Mean-field theory and entanglement in the transverse-field Ising model on an open chain of five sites

Each site has a spin ½ with Pauli matrices X, Y, Z, and a string is a product of these. Is the lowest energy of a product of single-site states also a lower bound on the lowest eigenvalue E₀?
  (a) H = 3Z₁Z₂ + Z₂Z₃ + Z₃Z₄ + 3Z₄Z₅ − 2X₁ − 2X₂ − 2X₃ − 2X₄ − 2X₅
  (b) H = −3Z₁Z₂ − Z₂Z₃ − Z₃Z₄ − 3Z₄Z₅ − X₁ − 5X₂ − 5X₃ − 5X₄ − X₅

Bounds are rounded outwards (lower ones down, upper ones up). Percentages come from the rounded numbers as printed.

(a) Such a product, with Bloch vectors (xᵢ, yᵢ, zᵢ), has the energy E = 3z₁z₂ + z₂z₃ + z₃z₄ + 3z₄z₅ − 2x₁ − 2x₂ − 2x₃ − 2x₄ − 2x₅. Each vector has length at most 1, so with one Lagrange multiplier for each site,
  L = (7/2)(x₁² + z₁²) + 4(x₂² + z₂²) + 3(x₃² + z₃²) + 4(x₄² + z₄²) + (7/2)(x₅² + z₅²) ≤ 18,
and completing the squares gives
  2E + L + 118/21 = (2x₂ − 1)² + (2x₄ − 1)² + (1/3)(3x₃ − 2)² + (1/14)(7x₁ − 4)² + (1/14)(7x₅ − 4)² + (1/14)(7z₁ + 6z₂)² + (1/14)(6z₄ + 7z₅)² + (1/70)(10z₂ + 7z₃)² + (1/70)(7z₃ + 10z₄)² + (8/5)z₃².
So every product of single-site states, and every mixture of them, has E ≥ −(18 + 118/21)/2 = −248/21 ≥ −11.8096.

Now allow entanglement, and start from the state with X₁ = X₂ = X₃ = X₄ = X₅ = 1. With c = cos θ and s = sin θ, U = exp(iθG/2) has U†PU = cP + i·sPG if P anticommutes with G. Apply U in turn for
  G = Y₄Z₅, c₁ = 4/5, s₁ = −3/5
  G = Z₁Y₂, c₂ = 4/5, s₂ = −3/5
  G = Z₂Y₃, c₃ = 24/25, s₃ = −7/25
  G = Y₃Z₄, c₄ = 24/25, s₄ = −7/25
Only products of the fixed strings have nonzero means in the starting state, so ⟨Z₁Z₂⟩ = s₂ = −3/5, ⟨Z₂Z₃⟩ = s₃c₄ = −168/625, ⟨Z₃Z₄⟩ = c₃s₄ = −168/625, ⟨Z₄Z₅⟩ = s₁ = −3/5, ⟨X₁⟩ = c₂ = 4/5, ⟨X₂⟩ = c₂c₃ = 96/125, ⟨X₃⟩ = c₃c₄ = 576/625, ⟨X₄⟩ = c₁c₄ = 96/125, ⟨X₅⟩ = c₁ = 4/5. This gives ⟨H⟩ = 3·(−3/5) − 168/625 − 168/625 + 3·(−3/5) − 2·(4/5) − 2·(96/125) − 2·(576/625) − 2·(96/125) − 2·(4/5) = −12.2528. That is 3.8% deeper than the bound on products. So mean-field theory gives no lower bound, and every ground state is entangled.

On any set of mutually anticommuting strings P, Σ⟨P⟩² ≤ 1, because the operator Σ⟨P⟩P has the mean Σ⟨P⟩² and squares to that same number. These inequalities can be added with weights. The weighted sets
  6 × {Z₁Z₂, X₁}
  5 × {Z₁Z₂, X₂}
  1 × {Z₂Z₃, X₂}
  3 × {Z₂Z₃, X₃}
  3 × {Z₃Z₄, X₃}
  1 × {Z₃Z₄, X₄}
  5 × {Z₄Z₅, X₄}
  6 × {Z₄Z₅, X₅}
add up to 11⟨Z₁Z₂⟩² + 4⟨Z₂Z₃⟩² + 4⟨Z₃Z₄⟩² + 11⟨Z₄Z₅⟩² + 6⟨X₁⟩² + 6⟨X₂⟩² + 6⟨X₃⟩² + 6⟨X₄⟩² + 6⟨X₅⟩² ≤ 30. By Cauchy–Schwarz, with each squared coupling divided by its coefficient in that sum,
  ⟨H⟩² ≤ 30·(9/11 + 1/4 + 1/4 + 9/11 + 4/6 + 4/6 + 4/6 + 4/6 + 4/6) = 1805/11,
so all states have ⟨H⟩ ≥ −19√55/11 ≥ −12.8098.

Hence −12.8098 ≤ E₀ ≤ −12.2528, a gap of 4.5% of the trial energy's depth below the spectrum's mean (at 0). Numerically (uncertified) E₀ ≈ −12.3045, so the lower bound has 91% of the slack.

(b) Here E = −3z₁z₂ − z₂z₃ − z₃z₄ − 3z₄z₅ − x₁ − 5x₂ − 5x₃ − 5x₄ − x₅. With
  L = 2(x₁² + z₁²) + 6(x₂² + z₂²) + 6(x₃² + z₃²) + 6(x₄² + z₄²) + 2(x₅² + z₅²) ≤ 22,
we have
  2E + L + 27/2 = (1/2)(2x₁ − 1)² + (1/2)(2x₅ − 1)² + (1/2)(2z₁ − 3z₂)² + (1/2)(−3z₄ + 2z₅)² + (1/6)(3z₂ − 2z₃)² + (1/6)(−2z₃ + 3z₄)² + (14/3)z₃² + (1/6)(6x₂ − 5)² + (1/6)(6x₃ − 5)² + (1/6)(6x₄ − 5)².
So every product of single-site states has E ≥ −(22 + 27/2)/2 = −71/4 = −17.75.

Now allow entanglement, and take these blocks side by side (unnormalized, with Z = 1 on ↑):
  7|↑↑↑⟩ + 6|↑↑↓⟩ + 4|↑↓↑⟩ + 4|↑↓↓⟩ + 4|↓↑↑⟩ + 4|↓↑↓⟩ + 6|↓↓↑⟩ + 7|↓↓↓⟩ on sites 1, 2 and 3, with ⟨X₁⟩ = ⟨X₂⟩ = 8/9, ⟨X₃⟩ = 116/117, ⟨Z₃⟩ = 0, ⟨Z₁Z₂⟩ = 53/117, ⟨Z₂Z₃⟩ = 1/9
  3|↑↑⟩ + 2|↑↓⟩ + 2|↓↑⟩ + 3|↓↓⟩ on sites 4 and 5, with ⟨X₄⟩ = ⟨X₅⟩ = 12/13, ⟨Z₄⟩ = 0, ⟨Z₄Z₅⟩ = 5/13
A term's mean is the product of its parts' means in the blocks. This gives ⟨H⟩ = −3·(53/117) − 1/9 − 3·(5/13) − 8/9 − 5·(8/9) − 5·(116/117) − 5·(12/13) − 12/13 = −2159/117 ≤ −18.4529. That is 4.0% deeper than the bound on products, so the ground state is entangled.

The weighted sets
  1 × {Z₁Z₂, X₁}
  4 × {Z₁Z₂, X₂}
  2 × {Z₂Z₃, X₃}
  2 × {Z₃Z₄, X₃}
  4 × {Z₄Z₅, X₄}
  1 × {Z₄Z₅, X₅}
add up to 5⟨Z₁Z₂⟩² + 2⟨Z₂Z₃⟩² + 2⟨Z₃Z₄⟩² + 5⟨Z₄Z₅⟩² + ⟨X₁⟩² + 4⟨X₂⟩² + 4⟨X₃⟩² + 4⟨X₄⟩² + ⟨X₅⟩² ≤ 14. By Cauchy–Schwarz,
  ⟨H⟩² ≤ 14·(9/5 + 1/2 + 1/2 + 9/5 + 1 + 25/4 + 25/4 + 25/4 + 1) = 3549/10,
so all states have ⟨H⟩ ≥ −18.8388.

Hence −18.8388 ≤ E₀ ≤ −18.4529, a gap of 2.1% of the trial energy's depth below the spectrum's mean (at 0). Numerically E₀ ≈ −18.5309, so the lower bound has 80% of the slack.